The monomer–dimer gas on a three-dimensional net with coordination 3 and 6

The infinite net has sites A, B and C in each cell (r₁,r₂,r₃). The bonds are A–A(0,0,1), A–B, A–B(0,1,0), A–C, A–C(0,0,−1), B–C(−1,0,0) and their translates, where a bare letter means cell 0. Dimers cover bonds, no two sharing a site, with activity z = 2. Bound the pressure p = lim (ln Z)/N per site.

Bounds are rounded outwards (lower ones down, upper ones up). Gaps and percentages come from the printed numbers.

By Heilmann–Lieb the matching polynomial's roots are real, with squares x ≤ 4(6 − 1) = 20. So p is the mean of g(x) = ½ ln(1 + 2x), whose derivatives alternate in sign. By Godsil, ⟨xᵏ⟩ counts closed walks of length 2k on the tree of self-avoiding paths.

From A, the paths of 1, 2, … steps number 6, 18, 50, 162, 508, and the closed walks of 2, 4, … steps 6, 6² + 2×5 + 4×2 = 54, 6³ + 2×6×18 + 2×5² + 4×2² + 50 = 548, then 5918 and 66420.
From B, the paths of 1, 2, … steps number 3, 12, 42, 116, 358, and the closed walks of 2, 4, … steps 3, 3² + 2×5 + 2 = 21, 3³ + 2×3×12 + 2×5² + 2² + 42 = 195, then 2033 and 22481.
From C, the paths of 1, 2, … steps number 3, 12, 40, 118, 364, and the closed walks of 2, 4, … steps 3, 3² + 2×5 + 2 = 21, 3³ + 2×3×12 + 2×5² + 2² + 40 = 193, then 1985 and 21661.
With one ring of 3 bonds per cell, the mean first departs from that on the tree of all non-reversing paths at k = 3: 314 − 6×1/3 = 312.

For k = 0, 1, …, the moments mₖ = ⟨xᵏ⟩ begin 1, 4, 32, 312, 3312, 36854, 422752, 4955108. The means of (20 − x)xᵏ begin 16, 48, 328, 2928, 29386, 314328.

A Gauss, Radau or Lobatto rule replaces the spectrum by a few weighted nodes with the same moments up to order K, fixing none, one or both ends of x's range as nodes. The others are the roots of a polynomial that is orthogonal under the weight which vanishes at those ends. The rule integrates a Hermite interpolant of g, whose remainder has one sign, so rules with a node at 0 give lower bounds and the others upper bounds.
K = 1: Lobatto gives (4/5) g(0) + (1/5) g(20), so p ≥ 0.371.
   Gauss gives g(4), so p ≤ 1.099.
K = 2: Radau gives (1/2) g(0) + (1/2) g(8), so p ≥ 0.708.
   Radau gives (16/17) g(3) + (1/17) g(20) ≈ 0.916 + 0.109, so p ≤ 1.025.
K = 3: Lobatto gives (92/205) g(0) + 0.5335 g(41/6) + (7/395) g(20) ≈ 0 + 0.716 + 0.033, so p ≥ 0.749.
   Gauss, from the roots of 2x² − 23x + 28, gives 0.7004 g((23 − √305)/4) + 0.2996 g((23 + √305)/4) ≈ 0.465 + 0.458, so p ≤ 0.923.
K = 4: Radau, from the roots of 7x² − 102x + 270, gives (43/135) g(0) + 0.4674 g((51 − 3√79)/7) + 0.21406 g((51 + 3√79)/7) ≈ 0 + 0.485 + 0.336, so p ≥ 0.821.
   Radau, from the roots of 46x² − 486x + 515, gives 0.66296 g(1.1948) + 0.33236 g(9.3704) + (43/9195) g(20) ≈ 0.4046 + 0.4957 + 0.0087, so p ≤ 0.909.
K = 5: Lobatto, from the roots of 2060x² − 28134x + 66589, gives 0.2933 g(0) + 0.46412 g(3.046) + 0.24120 g(10.61) + 0.0013400 g(20) ≈ 0 + 0.455 + 0.374 + 0.002, so p ≥ 0.831.
   Gauss, from the roots of 172x³ − 3134x² + 13853x − 8788, gives 0.5391 g(0.7594) + 0.3029 g(5.740) + 0.1580 g(11.72) ≈ 0.249 + 0.382 + 0.253, so p ≤ 0.884.
K = 6: Radau, from the roots of 8788x³ − 188792x² + 1125503x − 1554712, gives 0.22653 g(0) + 0.42305 g(1.976) + 0.22882 g(7.386) + 0.12160 g(12.12) ≈ 0 + 0.338 + 0.316 + 0.196, so p ≥ 0.850.
   Radau, from the roots of 10852x³ − 187268x² + 763457x − 437293, gives 0.51245 g(0.6825) + 0.30711 g(5.183) + 0.18007 g(11.39) + 0.00036585 g(20) ≈ 0.221 + 0.373 + 0.285 + 0.001, so p ≤ 0.880.

Gaps are relative to the last row's midpoint, p ≈ 0.864, and some odd K are skipped.
K | p ≥ | p ≤ | gap/p
6 | 0.850 | 0.880 | 3.5%
7 | 0.853 | 0.872 | 2.2%
8 | 0.859 | 0.871 | 1.4%
10 | 0.8622 | 0.8665 | 0.50%
12 | 0.8633 | 0.8650 | 0.20%
14 | 0.86373 | 0.86440 | 0.078%
These rules and 14 exact moments took 2 s. The Mayer series begins 4 − 32 + 416 − 6624 ≈ −6236, with growing terms. At K = 8, knowing only x ≤ 40 gives p ≤ 0.871, and having no ceiling p ≤ 0.872, which multiply the gap by 1.0 and 1.1.

The covered share of the sites is ρ = ⟨zx/(1 + zx)⟩. Its derivatives in x alternate too, and the rules without the top node are Padé approximants. These are the first few.
ρ ≤ 4z/(1 + 4z) ≤ 0.8889
ρ ≥ 4z/(1 + 8z) ≥ 0.4705
ρ ≤ (8z + 28z²)/(2 + 23z + 28z²) = 0.8000
ρ ≥ (28z + 184z²)/(7 + 102z + 270z²) ≥ 0.6134
ρ ≤ (688z + 7032z² + 8788z³)/(172 + 3134z + 13853z² + 8788z³) ≤ 0.7553
K = 14 gives 0.7071 ≤ ρ ≤ 0.7110. The Bethe approximation, which ignores rings, gives p ≈ 0.86514, and that lies 0.086% of p above the upper bound.